Ising model on the three-layer fcc(100) film, with J₁, J₁′, J₁″, J₂′ and J₂″

The infinite three-layer fcc(100) film consists of the integer points (x, y, z) with x + y + z even and z = 0, 2 (type A) or 1 (type B), with metric R² = x² + y² + z². Each site has a spin σ = ±1, and H = Σ J σᵢσⱼ, counting each pair once, with couplings labelled by symmetry class.

class | R² | example | pairs per site
1 | 2 | (0,0,0) to (1,0,1), A–B | 8/3
1′ | 2 | (0,0,0) to (1,1,0), A–A | 4/3
1″ | 2 | (1,0,1) to (0,1,1), B–B | 2/3
2′ | 4 | (−1,0,1) to (1,0,1), B–B | 2/3
2″ | 4 | (0,0,0) to (0,0,2), A–A, Δz = ±2 | 1/3

Bound the ground-state energy per site, E₀, for (J₁, J₁′, J₁″, J₂′, J₂″) = (8, 7, −5, 4, 3), (6, 3, 5, 5, −3), (5, 5, 1, 1, −3) and (4, 4, −3, 1, 1).

With spatial averages C = ⟨σᵢσⱼ⟩, the energy per site is E = (8/3)J₁C₁ + (4/3)J₁′C₁′ + (2/3)J₁″C₁″ + (2/3)J₂′C₂′ + (1/3)J₂″C₂″. An inequality that holds in every state of a small cluster can be averaged over all the cluster's symmetry images. That makes it a linear constraint on these moments in any configuration, periodic or not. Below, a, b, c, … are the values on a cluster's sites, in order, and brackets give the classes of their pairs. Each step adds a constraint that the last optimum violates, and minimizes E again. The steps were picked from a wider search, with the final certificate known.

For (8, 7, −5, 4, 3), E = (64/3)C₁ + (28/3)C₁′ − (10/3)C₁″ + (8/3)C₂′ + C₂″. Term by term, E ≥ −113/3 at the moments (C₁, C₁′, C₁″, C₂′, C₂″) = (−1, −1, 1, −1, −1).
On the equilateral triangle a (0,0,0), b (1,1,0), c (1,0,1) [ac, bc in class 1; ab in 1′], ⟨(a+b+c)²⟩ = 3 + 4C₁ + 2C₁′ ≥ 1, as the sum is odd, so L₁ = 1 + 2C₁ + C₁′ ≥ 0. It was −2 at the last optimum; now linear programming gives E ≥ −19 at (−1, 1, 1, −1, −1).
On the right triangle a (−1,0,1), b (1,0,1), c (0,1,1) [ac, bc in 1″; ab in 2′], (a+b−c)² ≥ 1 gives L₂ = 1 − 2C₁″ + C₂′ ≥ 0. It was −2; now E ≥ −47/3 at (−1, 1, 0, −1, −1).
On (0,0,0), (1,0,1), (0,0,2) [ab, bc in 1; ac in 2″], (a+b+c)² ≥ 1 gives L₃ = 1 + 2C₁ + C₂″ ≥ 0. It was −2; now E ≥ −41/3 at (−1, 1, 0, −1, 1).
On (0,0,0), (−1,0,1), (1,0,1) [ab, ac in 1; bc in 2′], (a+b+c)² ≥ 1 gives L₄ = 1 + 2C₁ + C₂′ ≥ 0. It was −2; now E ≥ −13 at (0, −1, 0, −1, −1).
The certificate is E + 13 = (28/3)L₁ + (5/3)L₂ + L₃ + (1/3)L₄ + (2/3)(1 + C₂′), in which no term is negative. From above, a search of periodic cells suggests σ = −1 only at (0,0,0), (0,2,0), (1,0,1), (0,1,1), (1,1,2), (1,3,2), with periods (2,2,0), (2,−2,0) (12-site cell). Per cell 16 of 32, 16 of 16, 4 of 8, 8 of 8 and 4 of 4 pairs are antiparallel, which matches the optimum, so E₀ = −13.
Relative to the ordering energy (a uniformly random configuration’s energy minus this one’s), 13, the gap went 190%, 46%, 21%, 5.1%, 0, and dropping one constraint reopens it to 133% (L₁), 26% (L₂), 5.1% (L₃) or 5.1% (L₄). For general couplings the multipliers are 4J₁′/3 on L₁, −J₁″/3 on L₂, J₂″/3 on L₃, (4J₁ − 4J₁′ − J₂″)/3 on L₄ and (4J₁′ + J₁″ + 2J₂′ + J₂″ − 4J₁)/3 on (1 + C₂′). Varying J₂″ alone, the proof holds for 1 ≤ J₂″ ≤ 4. Below 1 the structure is beaten by σ = +1 on type A and σ = −1 on type B, with moments (−1, 1, 1, 1, 1).

For (6, 3, 5, 5, −3), E = 16C₁ + 4C₁′ + (10/3)C₁″ + (10/3)C₂′ − C₂″. With L₁ to L₄, E ≥ −13 at (−1, 1, −1, 1, 1).
On (0,0,0), (1,0,1), (0,1,1) [ab, ac in 1; bc in 1″], (a+b+c)² ≥ 1 gives L₅ = 1 + 2C₁ + C₁″ ≥ 0. It was −2; now E ≥ −35/3 at (0, −1, −1, −1, 1).
On the sites of L₂, (a+b+c)² ≥ 1 gives L₆ = 1 + 2C₁″ + C₂′ ≥ 0. It was −2; now E ≥ −89/9 at (−1/3, −1/3, −1/3, −1/3, 1).
On a (0,0,0), b (0,−1,1), c (−1,0,1), d (1,0,1), e (0,1,1) [ab, ac, ad, ae in 1; bc, bd, ce, de in 1″; be, cd in 2′], ⟨(a+b+c+d+e)²⟩ = 5 + 8C₁ + 8C₁″ + 4C₂′ ≥ 1, so L₇ = 1 + 2C₁ + 2C₁″ + C₂′ ≥ 0. It was −2/3; now E ≥ −9 at (−1/2, 0, 0, 0, 1).
The certificate is E + 9 = 4L₁ + 2L₄ + (2/3)L₅ + (4/3)L₇ + (1 − C₂″). Take σ = −1 only where 2x + y ≡ 0, 1 mod 4 (12-site cell). Per cell 24 of 32, 8 of 16, 4 of 8, 4 of 8 and 0 of 4 pairs are antiparallel, which matches the optimum, so E₀ = −9.
Relative to the ordering energy, 9, the gap went 44%, 30%, 9.9%, 0, and dropping one constraint reopens it to 59% (L₁), 15% (L₄), 7.4% (L₅) or 9.9% (L₇). As C₁′ = L₁ − (1/2)L₄ − L₅ + (1/2)L₇, any configuration within ε of E₀ has −(3/2)ε ≤ C₁′ ≤ (3/8)ε.

For (5, 5, 1, 1, −3), E = (40/3)C₁ + (20/3)C₁′ + (2/3)C₁″ + (2/3)C₂′ − C₂″. With L₁ to L₇, E ≥ −25/3 at (0, −1, 0, −1, 1).
The certificate is E + 25/3 = (19/3)L₁ + (1/3)L₇ + (1/3)(1 + C₁′) + (1/3)(1 + C₂′) + (1 − C₂″). Take σ = −1 only at (0,0,0), (0,2,0), (1,0,1), (0,3,1), (0,0,2), (0,2,2), with periods (2,2,0), (2,−2,0) (12-site cell). Per cell 16 of 32, 16 of 16, 4 of 8, 8 of 8 and 0 of 4 pairs are antiparallel, which matches the optimum, so E₀ = −25/3.
Relative to the ordering energy, 25/3, dropping one constraint reopens the gap to 136% (L₁). Dropping just L₇ costs nothing. For general couplings the multipliers are (4J₁ − J₁″)/3 on L₁, J₁″/3 on L₇, (4J₁′ + J₁″ − 4J₁)/3 on (1 + C₁′), (2J₂′ − J₁″)/3 on (1 + C₂′) and −J₂″/3 on (1 − C₂″). Varying J₂″ alone, the proof holds for J₂″ ≤ 0. Above 0 the structure is beaten by σ = −1 only at (0,0,0), (0,2,0), (1,0,1), (0,1,1), (1,1,2), (1,3,2), with periods (2,2,0), (2,−2,0) (12-site cell), with moments (0, −1, 0, −1, −1).

For (4, 4, −3, 1, 1), E = (32/3)C₁ + (16/3)C₁′ − 2C₁″ + (2/3)C₂′ + (1/3)C₂″. With L₁ to L₇, E ≥ −7 at (0, −1, 1, 1, −1).
The certificate is E + 7 = (16/3)L₁ + (2/3)L₂ + (2/3)(1 − C₁″) + (1/3)(1 + C₂″). Take σ = +1 only where 2x + z ≡ 0 mod 4 (6-site cell). Per cell 8 of 16, 8 of 8, 0 of 4, 0 of 4 and 2 of 2 pairs are antiparallel, which matches the optimum, so E₀ = −7.
Relative to the ordering energy, 7, dropping one constraint reopens the gap to 143% (L₁) or 19% (L₂). The simpler choice of σ = +1 on type A and σ = −1 on type B has moments (−1, 1, 1, 1, 1), so the certificate's nonzero term is 1 + C₂″ = 2, and it lies (1/3)·2 = 2/3 above the lower bound.

The searches whose results were kept took 0.02 s, with candidate clusters and inequalities already listed.